The 4fδ level of NeH¹⁰⁺ at R = 1.2 bohr

An electron in ℝ³ has H = −½Δ − 10/r_A − 1/r_B in atomic units, with A and B fixed 1.2 apart. In ξ = (r_A+r_B)/1.2 and η = (r_B−r_A)/1.2, 4fδ has axial angular momentum m = 2, no node in ξ and one node in η. We enclose the 4fδ eigenvalue E.

Bounds are rounded outwards (lower ones down, upper ones up). Gaps and percentages come from the printed numbers, unless stated otherwise.

At R = 0 the level is the 4f state of charge 11, at −121/32. 3dδ and 4fδ never cross, so at large R they end at −50/9 (n = 3 on A) and −25/8 (n = 4 on A), 4fδ with parabolic numbers n₁ = 0, n₂ = 1.

With E = −(25/18)p², 2r_Ar_B(H−E) splits into
X = −∂(ξ²−1)∂ + 4/(ξ²−1) + p²(ξ²−1) − 13.2ξ on ξ > 1 and Y = −∂(1−η²)∂ + 4/(1−η²) + p²(1−η²) − 10.8η on |η| < 1.
Let α be X's lowest eigenvalue, and β Y's second. Both grow with p, and they cancel at the p of 4fδ. So any p and λ with α ≥ λ ≥ −β prove E ≥ −(25/18)p², and the reverse inequalities prove the reverse.

For a lower bound take p = 1.65 and λ = −13.6, and put ν = 13.2/2p = 4 and x = 3.3(ξ−1). Expand in Laguerre functions, f = x e^(−x/2) Σ cₖLₖ⁽²⁾(x), whose squared norms go as the binomials C(k+2,2). X is the diagonal 6.6(k+3/2) − ν(ν−1) − 13.2, plus D†D with D = x d/dx + x/2 − 3, minus 6.6/(x+6.6). D†D is a sum of squares that link neighbouring k. The last term is −1 plus more squares, since f²x/(x+6.6) is the minimum of (f−d)² + xd²/6.6 over a second series d with coefficients dₖ. Dropping the squares that reach k ≥ 2 can only lower X + 13.6. It leaves a diagonal tail ≥ 10.5 and this form, exact in the proof and rounded here:
−2.7c₀² + 11.7c₁² + (2c₀ + 3c₁)² + (c₀ − d₀)² + 3(c₁ − d₁)² + 0.4545(d₀ − d₁)².
Gaussian elimination, here and below on the exact form, gives the pivots 1.45 (d₀), 1.61 (c₀), 3.25 (d₁), 0.336 (c₁). Each negative one counts an eigenvalue under λ, and with no negative pivot, α ≥ −13.6.

On series Σ (2l+1)uₗPₗ⁽²⁾(η) of associated Legendre functions, Y − 13.6 has the form Σ C(l+2,4)[(2l+1)(l²+l−24.4)uₗ² + 10.8(l+3)(uₗ−uₗ₊₁)² + 2.7225(l+3)(l+4)(uₗ−uₗ₊₂)²/(2l+3)]. Dropping the squares that reach l ≥ 7 leaves a tail ≥ 31.6 and this symmetric 5×5 band matrix:
l | diagonal | to l+1 | to l+2 | pivot
2 | −26.33 | −54 | −11.67 | −26.3
3 | 7.525 | −324 | −63.53 | 118
4 | 1084 | −1134 | −207.9 | 327
5 | 6378 | −3024 | – | 1219
6 | 19248 | – | – | 6979
With one negative pivot, β ≥ 13.6 and E ≥ −(25/18)(1.65)² ≥ −3.782.

For an upper bound keep every square, but set the coefficients with k ≥ 2 or l ≥ 7 to zero, which can only raise α and β. At p = 1.63, λ = −13.7 and ν = 660/163, X + 13.7 gives
−3.066c₀² + 10.36c₁² + (2.049c₀ + 3c₁)² + 3(1.049c₁)² + (c₀ − d₀)² + 3(c₁ − d₁)² + 0.4601(d₀ − d₁)² + 1.840d₁²,
which is about −0.26 at (d₀, c₀, d₁, c₁) = (3, 4, 0, −1), so α < −13.7. Y − 13.7 gives Σ C(l+2,4)[(2l+1)(l²+l−24.5)uₗ² + 10.8(l+3)(uₗ−uₗ₊₁)² + 2.6569(l+3)(l+4)(uₗ−uₗ₊₂)²/(2l+3)]:
l | diagonal | to l+1 | to l+2 | pivot
2 | −27.11 | −54 | −11.39 | −27.1
3 | 2.494 | −324 | −61.99 | 110
4 | 1065 | −1134 | −202.9 | 244
5 | 6853 | −3024 | – | −135
6 | 27072 | – | – | 151654
With 2 negative pivots, β < 13.7 and E < −3.690.

Keeping N Laguerre and L Legendre terms, and tuning p, gives these bounds on E. The spreads are the distances between the two bounds on α, and on β, at the true p.
N | L | α spread | β spread | lower | upper | gap/(−E) | time
0 | 0 | – | – | −10.4 | none | – | 5 ms
2 | 3 | 0.2 | 4 | −4.62 | −3.61 | 27% | 8 ms
2 | 5 | 0.2 | 0.06 | −3.768 | −3.711 | 1.5% | 8 ms
3 | 7 | 3×10⁻⁶ | 7×10⁻⁵ | −3.727864 | −3.727848 | 0.00043% | 7 ms
3 | 9 | 3×10⁻⁶ | 2×10⁻⁸ | −3.72784929 | −3.72784851 | 2.1×10⁻⁵% | 10 ms
4 | 9 | 4×10⁻⁸ | 2×10⁻⁸ | −3.727848829 | −3.727848813 | 4.3×10⁻⁷% | 8 ms
The first row, with no squares, solves 6p + 6.6/p − 43.56/p² = 13. With long cuts but one whole group of squares omitted, the bound is −7.49 without 10.8(1−η) (101% too low), −4.28 without p²(1−η²) (15% too low), −4.24 without D†D (14% too low) and −3.816 without the differences of the dₖ (2.4% too low).

Uncertified, the eigenfunctions of X and Y for 4fδ have ⟨ξ⟩ = 2.453, ⟨ξ²⟩ = 6.571, ⟨η⟩ = 0.076 and ⟨η²⟩ = 0.262. So ⟨1/r_A⟩ = (5/3)(2.453 + 0.076)/(6.571 − 0.262) = 0.668, ⟨1/r_B⟩ = (5/3)(2.453 − 0.076)/(6.571 − 0.262) = 0.628. Their unrounded values give ⟨−½Δ⟩ = 3.58 and, by the virial theorem, dE/dR = 0.12.

Changing the number of η nodes from 1, cuts that reach a gap of 0.01% before rounding give:
level | ξ, η nodes | p | N | L | E
3dδ | 0, 0 | 2.1 | 2 | 6 | [−6.2370, −6.2365]
4fδ | 0, 1 | 1.6 | 3 | 7 | [−3.7279, −3.7278]
5gδ | 0, 2 | 1.3 | 4 | 7 | [−2.4302, −2.4300]
6hδ | 0, 3 | 1.1 | 5 | 8 | [−1.6877, −1.6876]
7iδ | 0, 4 | 0.94 | 6 | 8 | [−1.2382, −1.2380]